Lower bounds from spin-reflection positivity for an acyclic C₁₂H₁₄ hydrocarbon in the Pariser–Parr–Pople model

The molecule is C₁₂H₁₄, with the SMILES C=CC=CC(C=C)=C(C=C)C=C. Its 12 carbons, numbered in that order, have one π orbital each, and the 11 bonds are 1–2–…–7, 8–9–10, 11–12, 5–8 and 8–11. The Hamiltonian is H = −t Σ hᵢⱼ + U Σ nᵢ↑nᵢ↓ + Σ Vᵢⱼ(nᵢ − 1)(nⱼ − 1), where hᵢⱼ = Σσ (c†ᵢσ cⱼσ + h.c.) hops along a bond. Here t = 2.4 eV and U = 11.13 eV. The geometry is idealized as flat, with bonds of 1.4 Å and 120° angles; 1–2–3–4, 2–3–4–5, 3–4–5–8, 4–5–6–7, 4–5–8–9, 5–8–9–10 and 5–8–11–12 are trans. The last sum has each pair of atoms once. At r Å apart, Vᵢⱼ is the Mataga–Nishimoto form U/(1 + Ur/14.4) rounded to 0.01 eV, which at the shortest distances gives 5.35 eV at 1.40 Å, 3.87 eV at 2.425 Å and 3.52 eV at 2.80 Å.

E(M) is the lowest energy of this finite lattice model with 12 π electrons and Sᶻ = M, that is, with total spin at least M. We certify these energies and the spin gap.

Bounds are rounded outwards (lower ones down, upper ones up), unless marked ≈. Differences and percentages come from the printed numbers, and errors marked < are rounded up.

Atoms 1, 3, 5, 7, 9 and 11 form one sublattice, against six in the other, and we start from half the difference, M = 0. Exchange particles and holes for the down spins, with a sign on one sublattice. A state becomes a 924×924 matrix W, indexed by the occupations a of six up electrons and b of six down holes. H acts as L(W) = TW + WT + D∘W, where T is the spinless hopping, ∘ multiplies entries, and D(a, b) = ½Σᵢⱼ Vᵢⱼ(aᵢ − bᵢ)(aⱼ − bⱼ) with Vᵢᵢ = 11.13 eV. Moving one electron from atom 1 to 2 costs D = 11.13 − 5.35 = 5.78 eV. The matrix V has no eigenvalue below 4.55 eV, so the cross term −a·Vb is minus a Gram matrix.

Replacing a Hermitian W by |W| can't raise that term and changes no other, so some lowest state has W₀ ⪰ 0 (Lieb). If W ≻ 0 and L(W) ⪰ eW, then E(0) tr(W₀W) = tr(W₀L(W)) ≥ e tr(W₀W). This matrix form of Barta's bound needs only 924×924 factorizations for 853,776 amplitudes. The Hückel levels are ±5.249, ±3.966, ±3.236, ±2.400, ±1.856 and ±0.637 eV. W = 1 has L(W) = 2T, so the lowest six give e ≈ 2×(−17.344) = −34.688 eV. The best determinant found gives −17.93451 eV and a converged Lanczos vector −20.60405 eV. Errors below are measured from the latter, as shares of the correlation energy between the two, 2.66954 eV.

The matrix exp(−βT) is a projected spin-density-wave state, and multiplying its entries by exp(−gD), a Jastrow factor, keeps it positive (β and g are in 1/eV). With tr W² = 1 and δ = 10⁻⁷ added to the diagonal, the largest e and the Rayleigh quotient bracket E(0) (a dash is below −100):

β | g = 0 | g = 0.02 | g = 0.05 | g = 0.07 | g = 0.1
0.15 | [−25.0, −14.5] | [−25.7, −13.6] | [−26.7, −12.2] | [−27.3, −11.2] | [−28.2, −9.8]
0.3 | [−67, −18.4] | [−27.5, −18.3] | [−22.9, −17.7] | [−23.6, −17.0] | [−24.7, −15.7]
0.4 | [–, −18.6] | [−60, −19.1] | [−22.2, −19.1] | [−22.3, −18.8] | [−23.4, −17.8]
0.7 | [–, −17.7] | [–, −18.9] | [−45, −19.97] | [−27.4, −20.23] | [−23.2, −19.99]
1.5 | [–, −16.5] | [–, −17.9] | [−74, −19.4] | [−54, −20.01] | [−41, −20.19]
3 | [–, −16.2] | [–, −17.6] | [–, −19.2] | [–, −19.78] | [–, −20.03]

The best lower bound here, at β = 0.4 and g = 0.05, errs by 60%, and the best upper bound, at β = 0.7 and g = 0.07, by 14%. Lanczos vectors grown from W = 1 needn't be positive, so δ is tuned for their lower bounds.

steps | least eigenvalue of W | δ | E(0) ≥ | error | E(0) ≤ | error
4 | −0.03 | 0.1 | −27.13 | 244% | −16.417 | 157%
8 | −0.01 | 0.1 | −23.61 | 113% | −20.008 | 22%
12 | −0.01 | 0.1 | −27.33 | 252% | −20.549 | 2.1%
16 | −8×10⁻⁴ | 0.01 | −24.65 | 152% | −20.6004 | 0.14%
24 | −5×10⁻⁵ | 3×10⁻⁴ | −22.07 | 55% | −20.60401 | 0.0015%
32 | −5×10⁻⁶ | 3×10⁻⁵ | −20.79 | 7.0% | −20.60405 | <0.0004%

After 92 Lanczos steps, W's eigenvalues begin 0.778, 0.345, 0.230, 0.197 and 0.195, and 10 of the 924 are below 10⁻⁷. With δ = 10⁻⁹ it proves −20.60406 ≤ E(0) ≤ −20.60405 eV, in 12 s. Other sectors go the same way.

M | size of W | free electrons | E(M) ≥ | E(M) ≤ | E(M) − E(M − 1)
0 | 924 | −34.688 | −20.6041 | −20.6040 | –
1 | 792 | −33.414 | −19.8029 | −19.8028 | [0.8011, 0.8013]
2 | 495 | −29.702 | −17.5613 | −17.5612 | [2.2415, 2.2417]
3 | 220 | −24.902 | −14.6658 | −14.6657 | [2.8954, 2.8956]
4 | 66 | −18.430 | −10.8009 | −10.8007 | [3.8648, 3.8651]
5 | 12 | −10.498 | −6.2216 | −6.2215 | [4.5791, 4.5794]
6 | 1 | 0.000 | 0.0000 | 0.0000 | [6.2215, 6.2216]

So the ground state is a singlet, and the lowest state of higher spin is 0.8011 to 0.8013 eV above it, against 1.274 eV for free electrons.